Error bounds on the occupation of 11a′ in H₂AlOH

H₂AlOH has a symmetric H₂Al–O unit in the yz plane, with z pointing from Al to O, and H′ turned about z by τ from the +y side. It has Al–H = 1.58 Å, Al–O = 1.71 Å, O–H′ = 0.96 Å, ∠HAlO = 118°, ∠AlOH′ = 126° and τ = 0°. Ĥ is the Coulomb Hamiltonian of 8 electrons (16 more are frozen) in 8 orbitals: 8a′² 9a′² 2a″² 10a′² of Hartree–Fock (RHF) in cc-pVDZ, and the span of their 4 most occupied MP2 natural virtuals. Its rounded integrals define a finite-basis problem, not the continuum one. Energies are in mEh, with totals counted from E(RHF) = −318.564 Eh. The Fock levels are 8a′ −547 (46% on O), 9a′ −492 (43% on O), 2a″ −490 (94% on O), 10a′ −425 (68% on H), 11a′ 423 (53% on Al), 12a′ 624, 3a″ 745 and 13a′ 954. Percentages are uncertified weights of orbitals on sets of like atoms and, below, of vectors in excitations i → a of the RHF determinant (only the largest are listed).

ψ is the lowest of 924 ¹A′ states (in Cs), and A is the occupation of 11a′, the number of electrons in that orbital. Operators are projected on these states. Enclose ⟨A⟩ in ψ from the means E, a and standard deviations σ, Δ of Ĥ, A in trial states φ: configuration interaction truncated by excitation rank. A sharp floor under the second level may be used. Bounds are rounded outwards. Widths are taken from the printed bounds; other table entries, intermediate steps and diagnostics use unrounded values.

As an exception, ratios quoted in the text come from the printed numbers. Bounds on sin θ are rounded up, and the worst-case cos θ down.

The one-electron matrix of A has the rounded eigenvalues 0 (×7), 1. Filling the unrounded ones from either end with 4 pairs gives A₋ = 0 ≤ A ≤ A₊ = 2. The determinant is an eigenstate of A, with Δ = 0, and its σ² = 356² is 18% 2a″² → 3a″², 16% 9a′ 2a″ → 3a″ 13a′ and 13% 8a′ 2a″ → 3a″ 13a′. The second ¹A′ level (87% 10a′ → 11a′), rounded down, is β = 544. A verified Cholesky factorization of Ĥ − β plus a rank-one term proves that only ψ lies below it (this step needs the whole matrix, and is not timed below).

Write ψ = φ cos θ + χ sin θ, with χ ⊥ φ. Any admixture of levels above β adds to the spread of φ's energy, so (Temple, Eckart) tan θ ≤ σ/(β − E), which for CISD is 81.89/(544 + 64.4): at worst, sin θ = 0.1334 and cos θ = 0.9910. If B ⪰ 0 has mean b in φ, Cauchy–Schwarz gives ⟨B⟩ ≥ ⟨ψ|B|φ⟩²/b ≥ (b cos θ − Δ sin θ)²/b for a positive bracket (Weinhold). Here a = 0.023 and Δ = 0.1962. For B = A the bracket is 0.023×0.9910 − 0.1962×0.1334 = −0.003, which adds nothing to A₋. For B = 2 − A the bracket is 1.977×0.9910 − 0.1962×0.1334 = 1.933, so ⟨A⟩ ≤ 2 − 1.933²/1.977 ≈ 0.2.

The same steps for each trial state, with the milliseconds taken to find it, give:
φ | dimension | ms | E | σ | a | Δ | sin θ ≤ | lower | upper
RHF | 1 | <0.1 | 0.0 | 356 | 0.000 | 0 | 0.548 | A₋ | 0.60
CISD | 87 | 0.8 | −64.4 | 81.9 | 0.023 | 0.196 | 0.134 | A₋ | 0.11
CISDT | 299 | 7 | −64.7 | 76.8 | 0.023 | 0.197 | 0.126 | A₋ | 0.11
CISDTQ | 625 | 34 | −66.4 | 10.5 | 0.026 | 0.207 | 0.0172 | 0.019 | 0.034
CISDTQ5 | 837 | 78 | −66.4 | 8.77 | 0.026 | 0.207 | 0.0144 | 0.020 | 0.033
CISDTQ56 | 913 | 110 | −66.4 | 0.698 | 0.02574 | 0.208 | 0.00115 | 0.02526 | 0.02622

The width at CISDTQ56 is 3.7% of 0.0257, the distance from RHF's 0 to the uncertified true 0.0257.

Diagonalization (uncertified) gives E₀ = −66.43 and ⟨A⟩ = 0.025736, and locates the slack. For some of the trial states, the table compares the bound on sin θ that an exact E₀ would allow with the true value, and then shows what the error χ is made of and how much it changes ⟨A⟩:
φ | E − E₀ | Eckart's √((E − E₀)/(β − E₀)) | true sin θ | χ | cosine of χ and (A − a)φ | linear term, sin 2θ ⟨χ, Aφ⟩ | ⟨A⟩ − a
CISD | 2.0 | 0.058 | 0.026 | 79% quadruples | 0.20 | 0.0020 | 0.0027
CISDT | 1.7 | 0.054 | 0.024 | 93% quadruples | 0.19 | 0.0018 | 0.0024
CISDTQ | 0.022 | 0.0061 | 0.0022 | 65% 6-fold excitations | 0.053 | 4.8×10⁻⁵ | 5.5×10⁻⁵
CISDTQ5 | 0.015 | 0.0051 | 0.0018 | 98% 6-fold excitations | 0.041 | 3.0×10⁻⁵ | 3.5×10⁻⁵
CISDTQ56 | 7.7×10⁻⁵ | 0.00036 | 0.00011 | 52% 8-fold excitations | 0.0051 | 2.3×10⁻⁷ | 2.6×10⁻⁷

At CISDT, the bound on sin θ is 5.2 times the truth: it allows for an error only 610 above E₀, while the root-mean-square excitation is 3260. For CISDT, (A − a)φ is 98% doubles and χ mainly quadruples, and taking the two as parallel overstates the linear term 5.3-fold.

With CISDTQ56's sin θ ≤ 0.00115, other observables are bounded too:
observable | range | RHF | a | Δ | lower | upper
electron repulsion, Σ1/r_ij over pairs of the 8 active electrons (in Eh) | [7.51, 15.1] | 9.2773 | 9.1351 | 0.974 | 9.1328 | 9.1374
kinetic energy, ½Σp² over the 8 active electrons (in Eh) | [6, 25.6] | 11.573 | 11.609 | 3.14 | 11.601 | 11.616

Varying Al–O, with new orbitals, CISDTQ56 gives:
Al–O | β − E | σ | sin θ ≤ | range | a | Δ | lower | upper
1.50 Å | 616 | 0.627 | 0.00102 | [0, 2] | 0.02478 | 0.205 | 0.02436 | 0.02520
1.71 Å | 610 | 0.698 | 0.00115 | [0, 2] | 0.02574 | 0.208 | 0.02526 | 0.02622
2.00 Å | 554 | 0.742 | 0.00134 | [0, 2] | 0.0252 | 0.203 | 0.0246 | 0.0258
2.30 Å | 445 | 1.12 | 0.00252 | [0, 2] | 0.0240 | 0.194 | 0.0230 | 0.0250
2.70 Å | 320 | 0.649 | 0.00203 | [0, 2] | 0.0539 | 0.299 | 0.0526 | 0.0551